Order of two Bloch levels at Γ in a rectangular lattice with plane group p2mm

A particle in the infinite continuum has H = −∇² + V, with

V = −0.3 C₁ + 0.3 C₂
C₁ = cos x
C₂ = cos 2x cos y

The coordinates are the phases bᵢ·r of the cell's reciprocal basis, so ∇² = ∂x² + 1.5∂y², with energies in units of ħ²b₁²/2m. Reciprocal vectors G = (h, j) have integer entries, and |G|² = h² + 1.5j².

At Bloch vector k = (0, 0), sector A is even under (x, y) → (x, −y), and odd under (−x, y). Sector B is even under (−x, y) and (−x, −y). Bound their lowest levels, E_A and E_B, and Δ = E_B − E_A.

Bounds are rounded outwards (lower ones down, upper ones up). Percentages and bounds on Δ come from the printed numbers.

Term by term, V ≥ v = −(0.3×1 + 0.3×1) = −0.6.

Sector A has symmetrized waves of kinetic energy 1, 2.5, 4, …, of which eight are needed.

function | kinetic energy t | mean square
f₁ = sin x | 1 | 1/2
f₂ = sin x cos y | 2.5 | 1/4
f₃ = sin 2x | 4 | 1/2
f₄ = sin 2x cos y | 5.5 | 1/4
f₅ = sin x cos 2y | 7 | 1/4
f₆ = sin 3x | 9 | 1/2
f₇ = sin 3x cos y | 10.5 | 1/4
f₈ = sin 3x cos 2y | 15 | 1/4

C₁f₁ = (1/2) f₃
C₂f₁ = −(1/2) f₂ + (1/2) f₇
Vf₁ = −0.15 f₂ − 0.15 f₃ + 0.15 f₇
C₁f₂ = (1/2) f₄
C₂f₂ = −(1/4) f₁ − (1/4) f₅ + (1/4) f₆ + (1/4) f₈
Vf₂ = −0.075 f₁ − 0.15 f₄ − 0.075 f₅ + 0.075 f₆ + 0.075 f₈

So f₁ has energy θ = 1, and squared couplings (after normalization) w₂ = 0.15²/2 = 0.01125, w₃ = 0.15² = 0.0225 and w₇ = 0.15²/2 = 0.01125. Orthogonal to f₁ and f₂, H ≥ t + v ≥ 4 − 0.6 = 3.4. So E = 0.9819 is a lower bound if the Schur complement of H − E on f₁ and f₂ is nonnegative. Each other function lowers that by at most the product of its couplings over t + v − E, which leaves 1/2 × [[a, b], [b, c]], with
a = 0.0181 − 0.0225/2.4181 − 0.01125/8.9181 ≥ 0.00753
c = 0.75905 − 0.01125/3.9181 − 0.0028125/5.4181 − 0.005625/7.4181 − 0.0028125/13.4181 ≥ 0.75469
b = −0.075
As a > 0 and ac ≥ b², E_A ≥ 0.9819. From above, f₁ + u f₂ has energy (1 − 0.15 u + 1.25 u²)/(1 + 0.5 u²), and u = 0.1 gives E_A ≤ 0.9926.

Sector B starts at t = 0, 1, 1.5, …, of which six are needed.

function | t | mean square
g₁ = 1 | 0 | 1
g₂ = cos x | 1 | 1/2
g₃ = cos x cos y | 2.5 | 1/4
g₄ = cos 2x | 4 | 1/2
g₅ = cos 2x cos y | 5.5 | 1/4
g₆ = cos 3x cos y | 10.5 | 1/4

C₁g₁ = g₂
C₂g₁ = g₅
Vg₁ = −0.3 g₂ + 0.3 g₅
C₁g₂ = (1/2) g₁ + (1/2) g₄
C₂g₂ = (1/2) g₃ + (1/2) g₆
Vg₂ = −0.15 g₁ + 0.15 g₃ − 0.15 g₄ + 0.15 g₆

Here θ = 0, and w₂ = 0.3²/2 = 0.045 and w₅ = 0.3²/4 = 0.0225. Keeping g₁ and g₂, with E = −0.0481 below 1.5 − 0.6:
a = 0.0481 − 0.0225/4.9481 ≥ 0.04355
c = 0.52405 − 0.005625/1.9481 − 0.01125/3.4481 − 0.005625/9.9481 ≥ 0.51733
b = −0.15
As a > 0 and ac ≥ b², E_B ≥ −0.0481. From above, g₁ + u g₂ has energy (−0.3 u + 0.5 u²)/(1 + 0.5 u²), and u = 0.29 gives E_B ≤ −0.0431.

So far −1.0407 ≤ Δ ≤ −1.025, which already puts B lower. Now let P project on a sector's n functions of least kinetic energy, listed above or not. Ritz's upper bound ignores the rest. Schur's lower bound keeps the couplings to them, but lowers V to −0.6 among them. Aronszajn's lowers W = V + 0.6 ≥ 0 to WP(PWP)⁻¹PW, and also bounds the second level, which Temple's inequality needs.

sector | n | Ritz (upper) | Schur | Aronszajn | Temple | (upper − best lower)/splitting | time
A | 1 | 1.000 | 0.977 | 0.978 | 0.951 | 2.1% | 3 ms
A | 3 | 0.9852 | 0.9838 | 0.9838 | 0.9775 | 0.14% | 3 ms
A | 7 | 0.9851 | 0.9838 | 0.9838 | 0.9776 | 0.13% | 4 ms
A | 17 | 0.98390897 | 0.98390893 | 0.98390893 | 0.98390850 | 3.9×10⁻⁶% | 3 ms
B | 1 | 0.000 | −0.096 | −0.084 | −0.122 | 8.1% | 4 ms
B | 3 | −0.0431 | −0.0481 | −0.0480 | −0.0652 | 0.48% | 3 ms
B | 7 | −0.047512 | −0.047579 | −0.047578 | −0.048125 | 0.0064% | 3 ms
B | 17 | −0.04757418 | −0.04757439 | −0.04757439 | −0.04757810 | 2.0×10⁻⁵% | 3 ms

Hence −1.03148336 ≤ Δ ≤ −1.03148311, and B is lower. Among all the levels at this k (uncertified), E_A is band 2 and E_B is band 1.

First-order perturbation theory gives Δ = −1. Second order gives 1 − 0.01125/1.5 − 0.0225/3 − 0.01125/9.5 ≈ 0.983816 for A, which is provably too low, by about 0.0090% of |Δ|. For B it gives 0 − 0.045/1 − 0.0225/5.5 ≈ −0.049091, which is provably too low, by about 0.15% of |Δ|.

Against E_B ≈ −0.04757438 (from a more precise calculation), at n = 7 the Ritz value, −0.04751223, is 0.00006215 too high and the Schur bound, −0.04757801, is 0.00000363 too low. The omitted part of the state has mean kinetic energy 11 and mean potential −0.02 (uncertified), where the bound assumes −0.6. Giving every omitted function the least of their kinetic energies, 7, makes the Schur bound −0.04761445, which multiplies its error by 11.